Lowest energy at 4 flux quanta per cell in a rectangular lattice with plane group pm

A spinless charge in the infinite plane has H = (−i∇ − A)² + V, with

V = −0.05 C₁ + 0.05 C₂ − 0.05 C₃
C₁ = sin y
C₂ = cos x
C₃ = cos x cos y

The coordinates are the phases bᵢ·r of the cell's reciprocal basis, so ∇² = ∂x² + 0.5∂y², with energies in units of ħ²b₁²/2m. Reciprocal vectors G = (h, j) have integer entries, and |G|² = h² + 0.5j². Lengths are in units of 1/b₁. The field B = curl A is uniform, and B times the cell's area is 2π × 4. Bound the bottom E₀ of the spectrum.

Bounds are rounded outwards (lower ones down, upper ones up) unless marked ≈, and the factors exp(−X/2) and √(1 − exp(−X)) below are rounded up. Percentages come from the printed numbers.

The cell's area is 4π²/√0.5, so B ≈ 0.45015816, and without V the Landau levels are (2n + 1)B. Term by term V ≥ −(0.05×1 + 0.05×1 + 0.05×1) = −0.15, and subdividing the cell proves V ≥ v = −0.121. Hence E₀ ≥ B + v ≥ 0.3291. By the diamagnetic inequality, E₀ is also at least its value with no field, which plane waves put above −0.0042. To mix the two, let K = (−i∇ − A)² ≥ B and write H = 0.9K + (0.1K + V). The bracket is at least the bottom of −0.1∇² + V, which plane waves put above −0.0349. So E₀ ≥ 0.9B − 0.0349 ≥ 0.3702, better than either.

Let P project on the lowest Landau level. It turns a wave exp(iG·r) into exp(−X/2) times a unitary, with X = |G|²/2B. These are the waves of V and V²:

wave | G² | sum of coefficients' sizes ≤ | X | exp(−X/2) ≤
C₁ | 0.5 | 1 | 0.5554 | 0.758
C₂ | 1 | 1 | 1.1107 | 0.574
C₃ | 1.5 | 1 | 1.666 | 0.435
C₄ = cos y | 0.5 | 1 | 0.555 | 0.758
C₅ = cos x sin y | 1.5 | 1 | 1.666 | 0.435
C₆ = cos 2y | 2 | 1 | 2.22 | 0.330
C₇ = cos x sin 2y | 3 | 1 | 3.3322 | 0.189
C₈ = cos 2x | 4 | 1 | 4.44 | 0.109
C₉ = cos 2x cos y | 4.5 | 1 | 5.00 | 0.083
C₁₀ = cos 2x cos 2y | 6 | 1 | 6.66 | 0.036

So ‖PVP‖ ≤ 0.05×0.758 + 0.05×0.574 + 0.05×0.435 = 0.08835. Each wave leaks out of the level with amplitude √(1 − exp(−X)), so the squared coupling to higher levels is at most (0.05×0.653 + 0.05×0.819 + 0.05×0.901)² ≤ 0.01408. It's also at most ‖PV²P‖, and
V² = 0.003125 − 0.0025 C₄ − 0.005 C₅ − 0.000625 C₆ + 0.0025 C₇ + 0.001875 C₈ − 0.0025 C₉ + 0.000625 C₁₀
makes that at most 0.003125 + 0.0025×0.758 + 0.005×0.435 + 0.000625×0.33 + 0.0025×0.189 + 0.001875×0.109 + 0.0025×0.083 + 0.000625×0.036 ≤ 0.00831. The two blocks of H are at least B − 0.08835 ≥ 0.36180 and 3B + v ≥ 1.22947. The 2×2 matrix with that diagonal and squared coupling 0.00831 gives E₀ ≥ 0.3523, which is no improvement. From above, the level's Gaussian state damps each wave by exp(−X). Centred at (1, 2/3)π, where C₁ ≈ 0.866, C₂ ≈ −1.000 and C₃ ≈ 0.500, it gives E₀ ≤ 0.4042.

The unitaries for (1, 0) and (0, 1) commute up to exp(±2πi × 1/4), so they reduce to 4×4 clock and shift matrices, times phases exp(iθ₁) and exp(iθ₂). Now let P keep N levels. At each θ, Ritz's method gives an upper bound. Any E < (2N + 1)B + v is a lower one if no eigenvalue falls below it on subtracting [PV²P − (PVP)²]/[(2N + 1)B + v − E] (Schur). The best state's energy is stationary in θ, so a grid of half-spacing δ misses it by at most ½Σ|V(G)|(|h| + |j|)²δ² ≈ 0.150δ², an allowance that the lower bounds include.

N | (2N + 1)B + v | E₀ ≥ | E₀ ≤ | width/(B − E₀) | allowance for θ | time
1 | 1.23 | 0.3978 | 0.4003 | 4.8% | 3.2×10⁻⁵ | 0.6 s
2 | 2.13 | 0.39849 | 0.39898 | 0.95% | 3.5×10⁻⁶ | 0.7 s
4 | 3.93 | 0.398592 | 0.398637 | 0.087% | 3.5×10⁻⁶ | 0.6 s
8 | 7.53 | 0.3985948 | 0.3985984 | 0.0070% | 3.5×10⁻⁶ | 1.2 s

So 0.3985948 ≤ E₀ ≤ 0.3985984, and the lattice lowers the energy by between 0.0515597 and 0.0515634. The lowest level's upper bound alone finds 97% of the proved 0.0515597. At other fields:

flux quanta | B | E₀ | B − E₀
0 | 0 | [−0.0042, −0.0041] | [0.0041, 0.0042]
2 | 0.22508 | [0.1897, 0.1900] | [0.0350, 0.0354]
4 | 0.45015816 | [0.3985948, 0.3985984] | [0.0515597, 0.0515634]
8 | 0.90032 | [0.8258, 0.8260] | [0.0743, 0.0746]